A particle in a floor plan of 16 rectangles

· A B C ·
· D E F G
H I J K L
M N O P ·

The columns are 4, 4, 2, 2 and 3 wide, and the rows, from the top, 4, 1, 2 and 2 high. Bound the lowest eigenvalue λ of the continuum −∇² in the lettered region, with ψ = 0 on its walls. Where is the coarse lower bound's slack?

Bounds are rounded outwards (lower ones down, upper ones up). Gaps come from the printed bounds.

Enlarging the region lowers λ, so the enclosing 15×9 box gives λ ≥ π²(1/225 + 1/81) ≥ 0.1657. Rounding it into a disc of the same area 97 also lowers it (Faber–Krahn), so λ ≥ 2.4048²π/97 ≥ 0.1872. Along a wall-to-wall chord of length ℓ, the kinetic energy is at least π²/ℓ² per unit probability. Summed over the axis-parallel chords through a point, 1/ℓ² is 1/225 + 1/81 = 34/2025 in I, J and K; 1/144 + 1/81 = 25/1296 in N, O and P; 1/121 + 1/81 = 202/9801 in D, E and F; 1/81 + 1/64 = 145/5184 in A, B and C; 1/225 + 1/16 = 241/3600 in H; 1/144 + 1/16 = 5/72 in M; and no less in G and L. So λ ≥ 34π²/2025 ≥ 0.1657.

The inscribed 8×9 rectangle ABCDEFIJKNOP gives λ ≤ 145π²/5184 ≤ 0.2761. A better trial state mixes the normalized ground states of three rectangles, each extended by zero: u₁ on ABCDEFIJKNOP (8×9, level 0.2761), u₂ on HIJKMNOP (12×4, level 0.6854) and u₃ on DEFGIJKL (11×3, level 1.179). Where they overlap, (∫uᵢuⱼ, ∫∇uᵢ·∇uⱼ) is (0.422, 0.0804) for u₁u₂; (0.586, 0.120) for u₁u₃; (0.292, −0.0747) for u₂u₃. These are rounded to the safe side, and ψ = 20u₁ + 2u₂ + u₃ has ∫ψ² ≥ 463.368 and ∫|∇ψ|² ≤ 125.2938, so λ ≤ 0.2704.

Hersch's method gives each shared edge its own number p, and adds p∫ψ² over that edge to the energy on one side and −p∫ψ² on the other, which changes nothing in total. Each rectangle then separates into intervals with these Robin coefficients at their ends (∞ at walls), and λ is at least the lowest rectangle's level. The table gives each interval's two coefficients and its ground state, with rounded constants and coordinates measured within the rectangle, and adds up the exact levels, each rounded down.

rectangle | x ends: ground state | y ends: ground state | level ≥
A | (∞, −0.01): sin(0.386x) | (−0.1, ∞): sin(0.316(4−y)) | 0.1491 + 0.0999 = 0.2490
B | (0.01, 0.34): cos(0.379x − 0.026) | (−0.09, ∞): sin(0.325(4−y)) | 0.1435 + 0.1057 = 0.2492
C | (−0.34, ∞): sin(0.475(2−x)) | (−0.22, ∞): sin(0.148(4−y)) | 0.2252 + 0.0219 = 0.2471
D | (∞, 0.03): sin(0.411x) | (−0.02, 0.1): cos(0.276y + 0.072) | 0.1688 + 0.0759 = 0.2447
E | (−0.03, 0.3): cos(0.326x + 0.092) | (0.05, 0.09): cos(0.371y − 0.13) | 0.1063 + 0.1379 = 0.2442
F | (−0.3, 1.18): sin(0.232(2−x) + 0.19) | (−0.01, 0.22): cos(0.440y + 0.023) | 0.0539 + 0.1940 = 0.2479
G | (−1.18, ∞): sinh(1.18(3−x)) | (−0.38, ∞): sin(1.28(1−y)) | −1.3877 + 1.6455 = 0.2578
H | (∞, −0.76): sinh(0.756x) | (0.22, ∞): sin(0.905(2−y)) | −0.5722 + 0.8184 = 0.2462
I | (0.76, −0.01): sin(0.292x + 0.37) | (0.37, 0.02): cos(0.399y − 0.75) | 0.0854 + 0.1591 = 0.2445
J | (0.01, 0.27): cos(0.346x − 0.029) | (0.4, −0.05): cos(0.353y − 0.85) | 0.1196 + 0.1248 = 0.2444
K | (−0.27, 0.84): sin(0.205(2−x) + 0.24) | (0.55, 0.01): cos(0.452y − 0.88) | 0.0420 + 0.2045 = 0.2465
L | (−0.84, ∞): sinh(0.828(3−x)) | (∞, 0.38): sin(0.972y) | −0.6863 + 0.9443 = 0.2580
M | (∞, −0.4): sinh(0.356x) | (∞, −0.22): sin(0.613y) | −0.1270 + 0.3759 = 0.2489
N | (0.4, 0): cos(0.252(4−x)) | (∞, −0.37): sin(0.430y) | 0.0635 + 0.1851 = 0.2486
O | (0, 0.26): cos(0.332x) | (∞, −0.4): sin(0.380y) | 0.1102 + 0.1441 = 0.2543
P | (−0.26, ∞): sin(0.572(2−x)) | (∞, −0.55): sinh(0.277y) | 0.3273 − 0.0766 = 0.2507

Hence λ ≥ 0.2442, set by E. Subdividing tightens this. Each row below uses the optimal p on its grid for the lower bound, and Rayleigh–Ritz with piecewise biquadratic functions for the upper one. Graded parts grow as 1:3:5:… from both ends.

parts per side | numbers p | functions | lower | upper | gap/upper | time
1 | 23 | 47 | 0.2468 | 0.2572 | 4.0% | 6 ms
2 equal | 110 | 221 | 0.2503 | 0.2556 | 2.1% | 20 ms
4 equal | 476 | 953 | 0.2526 | 0.2551 | 0.98% | 40 ms
8 equal | 1976 | 3953 | 0.2537 | 0.2549 | 0.47% | 0.1 s
8 graded | 1976 | 3953 | 0.25423 | 0.25477 | 0.21% | 0.2 s
16 graded | 8048 | 16097 | 0.25459 | 0.25475 | 0.063% | 0.9 s

The certificate's 0.2442 closes 84% of the gap between Faber–Krahn's 0.1872 and the upper bound 0.25475.

With undivided rectangles, the best p makes all 16 levels equal, and their Lagrange multipliers act as probabilities. On the best trial state the 16 inequalities have a total slack of 0.25475 − 0.2468 ≈ 0.0080. The shares, uncertified, are:

rectangle | multiplier | trial probability | slack
I | 18.5% | 17.9% | 42.2%
A | 16.2% | 16.9% | 0.5%
B | 13.7% | 14.0% | 0.2%
J | 12.7% | 13.3% | 0.3%
D | 10.4% | 10.4% | 5.9%
E | 8.3% | 8.5% | 0.3%
K | 4.7% | 4.4% | 14.4%
N | 4.4% | 4.2% | 2.6%
C | 3.4% | 3.4% | 4.0%
O | 2.6% | 2.7% | 0.4%
F | 2.8% | 2.6% | 18.6%
P | 0.8% | 0.7% | 2.0%
H | 0.6% | 0.4% | 4.4%
L | 0.4% | 0.3% | 1.8%
M | 0.4% | 0.2% | 0.4%
G | 0.1% | 0.1% | 2.0%